The order of the levels of a spiked oscillator

In the continuum in three dimensions, H = −∇² + V(r) (ħ = 1, mass ½), with V(r) = r² + 10/r^(3/2). A level's label starts with its number of radial nodes plus one. In what order do the lowest levels come, and how short a proof does each step have?

Bounds are rounded outwards (lower ones down, upper ones up), and each staircase's heights away from the curve that it bounds, sometimes with an extra margin. Gaps between levels come from the printed numbers.

At a fixed energy ε, the reduced radial function obeys w″ = Qw, with Q = ℓ(ℓ + 1)/r² + (V − ε). By Sturm's theorem its zeros count the sector's levels below ε, and raising Q can only remove zeros. So a staircase above Q can prove that one level is below ε, and a staircase below Q that the next is above. The table lists consecutive levels from a validated integration, with the running number of states, not counting spin. It then gives the uncertified kinetic energy, the gap to the next level, between the middles of their intervals and relative to the lower one's kinetic energy, a separating ε, and the fewest steps found for the two staircases, with at most 60 each and round radii.

level | E between | states | ⟨T⟩ | gap | ε | steps
1s | 9.324 and 9.325 | 1 | 1.01 | 61% | 9.6 | 22 + 11
1p | 9.940 and 9.941 | 4 | 1.60 | 67% | 10.5 | 12 + 7
1d | 11.012 and 11.013 | 9 | 2.51 | 54% | 11.7 | 10 + 5
1f | 12.373 and 12.374 | 16 | 3.53 | 21% | 12.7 | 19 + 21
2s | 13.123 and 13.124 | 17 | 2.94 | 22% | 13.4 | 40 + 25
2p | 13.771 and 13.772 | 20 | 3.56 | 4.1% | – | none found
1g | 13.916 and 13.917 | 29 | 4.59 | 21% | 14.4 | 14 + 19
2d | 14.881 and 14.882 | 34 | 4.50 | 15% | 15.2 | 36 + 10
1h | 15.574 and 15.575 | 45 | 5.66 | – | – | –

Two of these pairs of staircases are written out below. On a step of height ±k², let a be k times its length. Then y = w′/w becomes k(y + k tanh a)/(k + y tanh a) for +k², and k(y − k tan a)/(k + y tan a) for −k². w starts at zero, and the last step adds a zero if it's entered with y < −k. A wall is an infinitely high step, which starts w at zero or ends the count. Each row gives the radius where a step ends, its height (proved in interval arithmetic), a, the new y and the zeros so far. The proof itself uses unrounded a and y.

For 1f < 12.7, Q = 12/r² + 10/r^(3/2) − 12.7 + r², and a staircase above Q must give at least one zero:
r | height | a | y | zeros
0.76 | wall | – | ∞ | 0
1.05 | 23.75 | 1.413 | 5.487 | 0
1.25 | 8.59 | 0.5862 | 3.539 | 0
1.4 | 3.7 | 0.2885 | 2.690 | 0
1.55 | 1.42 | 0.1787 | 2.073 | 0
1.65 | −0.12 | 0.03464 | 1.707 | 0
1.75 | −0.85 | 0.09220 | 1.385 | 0
1.85 | −1.39 | 0.1179 | 1.093 | 0
2 | −1.79 | 0.2007 | 0.7038 | 0
2.4 | −2.16 | 0.5879 | −0.2090 | 0
2.55 | −1.89 | 0.2062 | −0.5129 | 0
2.7 | −1.5 | 0.1837 | −0.8029 | 0
2.85 | −1.02 | 0.1515 | −1.089 | 0
3 | −0.44 | 0.09950 | −1.382 | 0
3.2 | 0.46 | 0.1356 | −1.780 | 0
3.4 | 1.5 | 0.2449 | −2.282 | 0
3.7 | 3.28 | 0.5433 | −3.684 | 0
4.6 | 10.05 | 2.853 | 3.465 | 1
∞ | wall | – | – | 1

For 2s > 12.7, Q = 10/r^(3/2) − 12.7 + r², and a staircase below Q must give at most one zero:
r | height | a | y | zeros
0.51 | 15.01 | 1.976 | 4.026 | 0
0.67 | 5.98 | 0.3913 | 3.060 | 0
0.79 | 2.16 | 0.1764 | 2.433 | 0
0.9 | −0.18 | 0.04667 | 1.903 | 0
1 | −1.71 | 0.1308 | 1.453 | 0
1.1 | −2.83 | 0.1682 | 1.018 | 0
1.2 | −3.66 | 0.1913 | 0.5870 | 0
1.3 | −4.27 | 0.2066 | 0.1452 | 0
1.45 | −4.88 | 0.3314 | −0.6013 | 0
2.3 | −5.33 | 1.962 | 3.060 | 1
2.5 | −4.55 | 0.4266 | 1.265 | 1
2.65 | −3.93 | 0.2974 | 0.5502 | 1
2.8 | −3.36 | 0.2750 | 0.03055 | 1
2.9 | −2.73 | 0.1652 | −0.2442 | 1
3 | −2.27 | 0.1507 | −0.4849 | 1
3.1 | −1.78 | 0.1334 | −0.6980 | 1
3.2 | −1.26 | 0.1122 | −0.8867 | 1
3.4 | −0.72 | 0.1697 | −1.257 | 1
3.6 | 0.45 | 0.1342 | −1.557 | 1
3.9 | 1.72 | 0.3934 | −1.918 | 1
∞ | 3.8 | – | k ≈ 1.949 | 1

For 1g < 14.4, Q = 20/r² + 10/r^(3/2) − 14.4 + r², and a staircase above Q must give at least one zero:
r | height | a | y | zeros
1 | wall | – | ∞ | 0
1.35 | 16.61 | 1.426 | 4.574 | 0
1.6 | 4.78 | 0.5466 | 2.774 | 0
1.8 | 0.92 | 0.1918 | 1.909 | 0
1.95 | −0.84 | 0.1375 | 1.384 | 0
2.15 | −1.66 | 0.2577 | 0.8137 | 0
2.6 | −2.27 | 0.6780 | −0.2785 | 0
2.8 | −1.87 | 0.2735 | −0.7022 | 0
3 | −1.25 | 0.2236 | −1.116 | 0
3.2 | −0.45 | 0.1342 | −1.556 | 0
3.4 | 0.49 | 0.1400 | −2.111 | 0
3.7 | 2.16 | 0.4409 | −3.710 | 0
4.6 | 8.72 | 2.658 | 3.220 | 1
∞ | wall | – | – | 1

For 2d > 14.4, Q = 6/r² + 10/r^(3/2) − 14.4 + r², and a staircase below Q must give at most one zero:
r | height | a | y | zeros
0.73 | 13.42 | 2.674 | 3.698 | 0
0.91 | 5.19 | 0.4101 | 2.811 | 0
1.05 | 1.43 | 0.1674 | 2.165 | 0
1.15 | −0.44 | 0.06633 | 1.743 | 0
1.25 | −1.85 | 0.1360 | 1.325 | 0
1.35 | −2.92 | 0.1709 | 0.9082 | 0
1.5 | −4.05 | 0.3019 | 0.2469 | 0
1.65 | −4.76 | 0.3273 | −0.4755 | 0
2.6 | −5.37 | 2.201 | 2.106 | 1
2.8 | −4.37 | 0.4181 | 0.8135 | 1
2.95 | −3.67 | 0.2874 | 0.2197 | 1
3.1 | −3.04 | 0.2615 | −0.2389 | 1
3.2 | −2.34 | 0.1530 | −0.4865 | 1
3.3 | −1.83 | 0.1353 | −0.7051 | 1
3.4 | −1.3 | 0.1140 | −0.8994 | 1
3.6 | −0.73 | 0.1709 | −1.279 | 1
3.8 | 0.48 | 0.1386 | −1.587 | 1
4.1 | 1.8 | 0.4025 | −1.961 | 1
∞ | 3.97 | – | k ≈ 1.992 | 1